A strict-correlation bound on the ground state of five electrons hopping on 9 sites of a triangular lattice

A finite lattice model has five spin-polarized electrons, at most one per site. Along two unit vectors at 60°, the sites are A (1,0), B (2,0), C (3,0), D (1,1), E (2,1), F (3,1), G (0,2), H (1,2), J (2,2):

  A B C
   D E F
  G H J

The Coulomb pair energy 60/r is rounded to w = 60, 35, 30, 23 at squared distances r² = 1, 3, 4, 7. A neutralizing background, −(5/9)Σ_j w_ij, gives the rounded site energies v = A −164, B −206, C −185, D −222, E −239, F −181, G −164, H −206, J −185. With n_i counting the particles on site i, the Hamiltonian is Ĥ = T + Σ v_i n_i + W, where W is the total repulsion and T hops with amplitude −t = −15 along the bonds AB, AD, BC, BD, BE, CE, CF, DE, DG, DH, EF, EH, EJ, FJ, GH, HJ. E₀ is its lowest eigenvalue.

Bounds are rounded outwards (lower ones down, upper ones up). Gaps come from the printed numbers.

The pair energies are
   B  C  D  E  F  G  H  J
A 60 30 60 35 23 35 30 23
B    60 60 60 35 30 35 30
C       35 60 60 23 30 35
D          60 30 60 60 35
E             60 35 60 60
F                23 35 60
G                   60 30
H                      60

Upper bounds. Without hopping, the best configuration (list of occupied sites) is ACEGJ, with repulsion 30 + 35 + 35 + 23 + 60 + 23 + 35 + 35 + 60 + 30 = 366 and site energy −937, so E₀ ≤ −571. A trial vector from diagonalizing 126 states gives E₀ ≤ −645.17, with ⟨n⟩ = A 0.75, B 0.42, C 0.59, D 0.33, E 0.57, F 0.59, G 0.75, H 0.42, J 0.59 (rounding makes them total 5.01). Gaps are relative to the 74.17 that hopping gains.

Lower bounds. For any potential u, Ĥ = (T + Σ (v_i + u_i) n_i) + (W − Σ u_i n_i). The first part describes free fermions, and is at least the sum of its lowest filled levels, which are rounded down here. The second is classical, and is at least its minimum over the 126 configurations.
1. Take u = 0. The filled levels sum to −274.39 − 227.81 − 217.22 − 193.36 − 187.49 = −1100.27. The classical minimum is 342, at ACFGJ. So E₀ ≥ −758.27 (gap 152%).
2. Take u = −v, which leaves bare hopping. The filled levels sum to −58.86 − 26.06 − 21.22 + 0.00 + 7.64 = −98.50. The classical minimum is 366 − 937 = −571, at ACEGJ. So E₀ ≥ −669.50 (gap 33%).
3. Take the mean field of the trial occupations, Σ_{j≠i} w_ij ⟨n_j⟩, rounded and shifted: u = (0, 61, 30, 85, 80, 30, 0, 61, 30). The filled levels sum to −210.63 − 180.02 − 175.52 − 158.89 − 148.49 = −873.55. The classical minimum is 440 − 267 = 173, at BCDFH (tied with BCDHJ and BDFHJ). So E₀ ≥ −700.55 (gap 75%).
4. Maximize over u, which is Kohn–Sham theory with the strictly correlated functional, and round: u = (0, 43, 18.5, 52, 67, 17.5, 0, 43, 18.5). The filled levels sum to −226.21 − 192.20 − 185.41 − 165.25 − 157.49 = −926.56. The classical minimum is 393 − 131 = 262, at ACDFH (tied with ACEGJ and BDFGJ). So E₀ ≥ −664.56 (gap 26%).

Before u is rounded, mixtures of the free ground states and of the classical minima share one density, A 0.69, B 0.40, C 0.60, D 0.43, E 0.57, F 0.62, G 0.69, H 0.40, J 0.60 (uncertified). The determinant of the filled levels is itself a trial state, with energy at most −641.4. The gap of 19.39 has two sources: the trial vector lies 3.13 above step 4's sum of levels and 16.26 above its classical minimum. Eight of the vector's likeliest configurations are
configuration | repulsion W | Σu | W − Σu above its minimum | probability
ACEGJ | 366 | 104 | 0 | 0.093
ACEFG | 384 | 103 | 19 | 0.046
AEFGJ | 384 | 103 | 19 | 0.046
ABFGH | 366 | 103.5 | 0.5 | 0.042
ABFGJ | 349 | 79 | 8 | 0.037
ACFGH | 349 | 79 | 8 | 0.037
ACDGJ | 366 | 89 | 15 | 0.032
ABEFG | 396 | 127.5 | 6.5 | 0.032

Changing the hopping, with u optimized anew and each gap relative to that hopping's gain:
t | E₀ ≥, with u = 0 | E₀ ≥, best u | E₀ ≤ | gap
1 | −716.6 | −574.57 | −571.80 | 346%
3 | −719.9 | −586.75 | −577.50 | 142%
10 | −739.9 | −631.96 | −614.16 | 41%
15 | −758.3 | −664.56 | −645.17 | 26%
30 | −826.6 | −762.41 | −741.97 | 12%
100 | −1269.4 | −1221.32 | −1200.35 | 3.3%